Metropolis dynamics of an Ising chain with a three-spin coupling

Each site of an infinite chain has a spin + or −. A configuration's weight has a factor 2 for each triple of consecutive spins whose product is +, 2 for each pair of equal neighbours and 1/2 for each + spin. Each site flips at the rate min(1, new weight/old weight). Bound the generator's gap Δ in equilibrium.

All bounds are rounded outwards (lower ones down, upper ones up). The percentage width comes from the printed bounds, as does the percentage after “at least”, which is rounded down.

Minus the generator is H = Σhᵢ, where hᵢ flips site i (the dot), and is a projector times the sum g of its two rates:
context | + → − | − → + | g
++·++ | 1/16 | 1 | 17/16
++·+− −+·++ | 1/4 | 1 | 5/4
++·−+ +−·++ +−·−− −+·−− −−·+− −−·−+ | 1 | 1/4 | 5/4
++·−− −+·+− −−·++ −−·−− | 1 | 1 | 2
+−·+− +−·−+ −+·−+ | 1 | 1/16 | 17/16

Path coupling gives Δ ≥ κ if a one-site difference between two copies always heals faster, by κ, than it spreads. It spreads to a neighbour at the difference of that neighbour's two flip rates. The worst contexts, one for each net rate:
context | healing rate | spreading rates at offsets −2,−1,1,2 | net
+++−·+++− | 5/4 | 0, 3/4, 3/4, 3/4 | −1
++++·++++ | 17/16 | 3/16, 15/16, 15/16, 3/16 | −19/16
+−++·+++− | 17/16 | 0, 3/4, 15/16, 3/4 | −11/8
++++·+++− | 17/16 | 3/16, 15/16, 15/16, 3/4 | −7/4
−+++·+++− | 17/16 | 3/4, 15/16, 15/16, 3/4 | −37/16
So it fails.

On 2 free sites (in parentheses) between fixed ones, the slowest blocks of H are
++(++,+−,−+,−−)++ (and 1 more with this spectrum): [[2,−1,−1,0], [−16,32,0,−16], [−16,0,32,−16], [0,−4,−4,8]]/16, characteristic polynomial x(x − 2)(16x² − 42x + 11), eigenvalues 0, (21 − √265)/16, 2, (21 + √265)/16
++(++,+−,−+,−−)+− (and 1 more with this spectrum): [[5,−4,−1,0], [−16,32,0,−16], [−16,0,32,−16], [0,−4,−1,5]]/16, eigenvalues 0, 5/16, 2, 37/16
+−(++,+−,−+,−−)+− (and 1 more with this spectrum): [[32,−16,−16,0], [−16,32,0,−16], [−4,0,20,−16], [0,−1,−4,5]]/16, characteristic polynomial x(64x³ − 356x² + 581x − 286), eigenvalues 0, 0.956, 1.51, 3.10
+−(++,+−,−+,−−)−+: [[32,−16,−16,0], [−1,17,0,−16], [−1,0,17,−16], [0,−4,−4,8]]/16, characteristic polynomial x(16x − 17)(32x² − 114x + 97), eigenvalues 0, 17/16, (57 − √145)/32, (57 + √145)/32
−+(++,+−,−+,−−)−− (and 1 more with this spectrum): [[8,−4,−4,0], [−4,8,0,−4], [−4,0,8,−4], [0,−1,−1,2]]/4, eigenvalues 0, 1, 2, 7/2

On 3 free sites, the slowest blocks of H are
++(+++,++−,+−+,+−−,−++,−+−,−−+,−−−)++: [[3,−1,−1,0,−1,0,0,0], [−16,36,0,−16,0,−4,0,0], [−16,0,48,−16,0,0,−16,0], [0,−4,−4,24,0,0,0,−16], [−16,0,0,0,36,−4,−16,0], [0,−16,0,0,−16,48,0,−16], [0,0,−4,0,−4,0,24,−16], [0,0,0,−16,0,−1,−16,33]]/16, eigenvalues 0, 0.241, 5/4, 1.95, 5/2, …
++(+++,++−,+−+,+−−,−++,−+−,−−+,−−−)+− (and 1 more with this spectrum): [[6,−4,−1,0,−1,0,0,0], [−16,36,0,−16,0,−4,0,0], [−16,0,48,−16,0,0,−16,0], [0,−4,−1,21,0,0,0,−16], [−16,0,0,0,48,−16,−16,0], [0,−16,0,0,−16,48,0,−16], [0,0,−4,0,−4,0,24,−16], [0,0,0,−16,0,−1,−4,21]]/16, eigenvalues 0, 0.288, 1.22, 1.89, 2.21, …

A short certificate, checked exactly, is M = 0.5{h₁,h₂} + 0.5{h₂,h₃} + {h₁,h₃} + ΣᵢΣ_P aᵢ(P) g(P) Pᵢ ≥ 0, where h = Σg(P) P, with one projector P for each context:
context | g | a₁, a₂, a₃ | g − Σa
++·++ | 17/16 | 0.1, 0.8, 0.02 | 0.1425
++·+− | 5/4 | 0.35, 0.4, 0.36 | 0.14
++·−+ | 5/4 | 0.58, 0.6, −0.07 | 0.14
++·−− | 2 | 0.9, 0.7, 0.26 | 0.14
+−·++ | 5/4 | −0.1, 0.63, 0.58 | 0.14
+−·+− | 17/16 | −0.6, 1.3, 0.22 | 0.1425
+−·−+ | 17/16 | 0.3, 0.4, 0.22 | 0.1425
+−·−− | 5/4 | 1.2, 0.4, −0.49 | 0.14
−+·++ | 5/4 | 0.37, 0.4, 0.34 | 0.14
−+·+− | 2 | 1.2, −0.55, 1.21 | 0.14
−+·−+ | 17/16 | 0.2, 1.35, −0.63 | 0.1425
−+·−− | 5/4 | 0.65, 0.4, 0.06 | 0.14
−−·++ | 2 | 0.3, 0.7, 0.86 | 0.14
−−·+− | 5/4 | 0.1, 0.4, 0.61 | 0.14
−−·−+ | 5/4 | −0.6, 0.4, 1.31 | 0.14
−−·−− | 2 | 0.85, 0.2, 0.81 | 0.14
The anticommutators have total weight 1 at each distance up to 2, as in H², and farther terms commute and have products ≥ 0. So the translates of M add up to at most H² − 0.14H, and Δ ≥ 0.14.

The transfer matrix on ++, +−, −+, −− is [[4,2,0,0], [0,0,1,8], [2,4,0,0], [0,0,2,4]]/2. From 2x⁴ − 8x³ + 6x² − 9x + 18 = 0 its top eigenvalue is 3.237, with left vector (1, 1.073, 1.237, 3.470) and right (1, 1.237, 1.073, 0.8674). Unrounded, these give P(+++) = 0.0927, P(++−) = 0.0573, P(+−+) = 0.0267, P(+−−) = 0.1726, P(−++) = 0.0573, P(−+−) = 0.1419, P(−−+) = 0.1726, P(−−−) = 0.2789.

Upper bounds. A test function Σₓe^(ikx)uₓ gives Δ ≤ f/S, its Dirichlet form over its variance, per site. Below, [w] is 1 where the string w occurs and 0 elsewhere. For u = [++++] at k = 0, f sums probability × rate × |change|² over one direction of each move that contributes: +++(−→+)+++ 0.0008436 × 1 × 16; +++(−→+)++− 0.0005220 × 1 × 9; +++(−→+)+− 0.003380 × 1 × 4; +++(−→+)−+ 0.01173 × 1/4 × 1; +++(−→+)−− 0.01895 × 1 × 1; −++(−→+)+++ 0.0005220 × 1 × 9; −++(−→+)++− 0.0003230 × 1 × 4; −++(−→+)+− 0.002091 × 1 × 1; −+(−→+)+++ 0.003380 × 1 × 4; −+(−→+)++− 0.002091 × 1 × 1; +−(−→+)+++ 0.01173 × 1/4 × 1; −−(−→+)+++ 0.01895 × 1 × 1. S is the Fourier sum of the covariances at all distances, and both come from unrounded values. The best few distinct bounds from each length of string, with k the best multiple of π/2 or π/3 for each u:
u | mean | covariance at distance 0, 1, … | k | S | f | Δ ≤
spin | −0.301 | 0.909, 0.112, −0.0105 | 0 | 1.317 | 1.133 | 0.861
[++] | 0.150 | 0.128, 0.0702, 0.0347 | 0 | 0.3971 | 0.2215 | 0.558
[−−] | 0.451 | 0.248, 0.0751, −0.0315 | π/2 | 0.330 | 0.399 | 1.21
[+++] | 0.0927 | 0.0841, 0.0487, 0.0268 | 0 | 0.2843 | 0.1481 | 0.521
[−+−] | 0.142 | 0.122, −0.0201, −0.00660 | 2π/3 | 0.175 | 0.210 | 1.20
[++++] | 0.0573 | 0.0540, 0.0321, 0.0186, 0.0102 | 0 | 0.1946 | 0.09917 | 0.510
Optimizing u on 3, 4, 5, 7, 9 sites (4, 8, 16, 64, 256 parameters, 0.5 s) gives Δ ≤ 0.455, 0.412, 0.399, 0.387, 0.384 at k = 0.

Lower bounds. Let εₘ be the least nonzero level of m consecutive terms with the worst fixed boundary. Terms more than 2 apart commute, so their products are ≥ 0, and ‖h‖ ≤ 2. Squaring the block and adding its translates, as Knabe did, then gives Δ ≥ (mεₘ − 2² × 2)/(m − 2), which no length below makes positive. More flexibly, a semidefinite program makes Σᵢⱼhᵢhⱼ/(m − |i − j|) − γΣhᵢ/m + Y⊗1 − 1⊗Y ≥ 0 on the block, where Y acts on the excited states of m − 1 terms, within each class of strings that they connect. Over all translates Y cancels and only distant products are missing, so H² ≥ γH and Δ ≥ γ.
m | largest matrix | εₘ ≥ | that boundary | unknowns in Y | γ | seconds
3 | 8 | 0.2414 | ++…++ | 96 | 0.164 | 0.09
4 | 16 | 0.2353 | ++…++ | 448 | 0.245 | 0.2
5 | 32 | 0.2382 | ++…++ | 1920 | 0.293 | 2
6 | 64 | 0.2468 | ++…++ | 7936 | 0.333 | 91
7 | 128 | 0.2585 | ++…++ | – | not run | 0.1
8 | 256 | 0.2709 | ++…++ | – | not run | 0.5

What mattered at m = 5. Each version of that inequality is limited by a worst block state (uncertified), whose products at distance 0, 1, … add up to about the best γ, in units of its energy. With Y = 0 it has 11, 26, 26, 26, 11% of its energy on successive terms, whereas Y forces equal shares.
version | % of its energy in the leading contexts | products by distance | γ
Y = 0 | ++·++: 52, ++·−+: 15, +−·++: 15, ++·−−: 4, the rest: 14 | 1.2200, −1.2381, 0.0201, 0.0264, 0.0058 | 0.0342
no products beyond distance 2 | ++·++: 55, ++·−+: 14, +−·++: 14, ++·+−: 4, the rest: 13 | 1.202, −1.078, 0.046 | 0.169
full | ++·++: 42, ++·−+: 13, +−·++: 13, ++·−−: 8, the rest: 24 | 1.293, −1.063, −0.033, 0.064, 0.033 | 0.293

So 0.333 ≤ Δ ≤ 0.384, a width of 13% of the upper bound. The level ε₈ ≤ 0.2710, with 6, 13, 15, 16, 16, 15, 13, 6% of its energy on successive terms, lies at least 18% below Δ: the ends put it inside the bulk gap.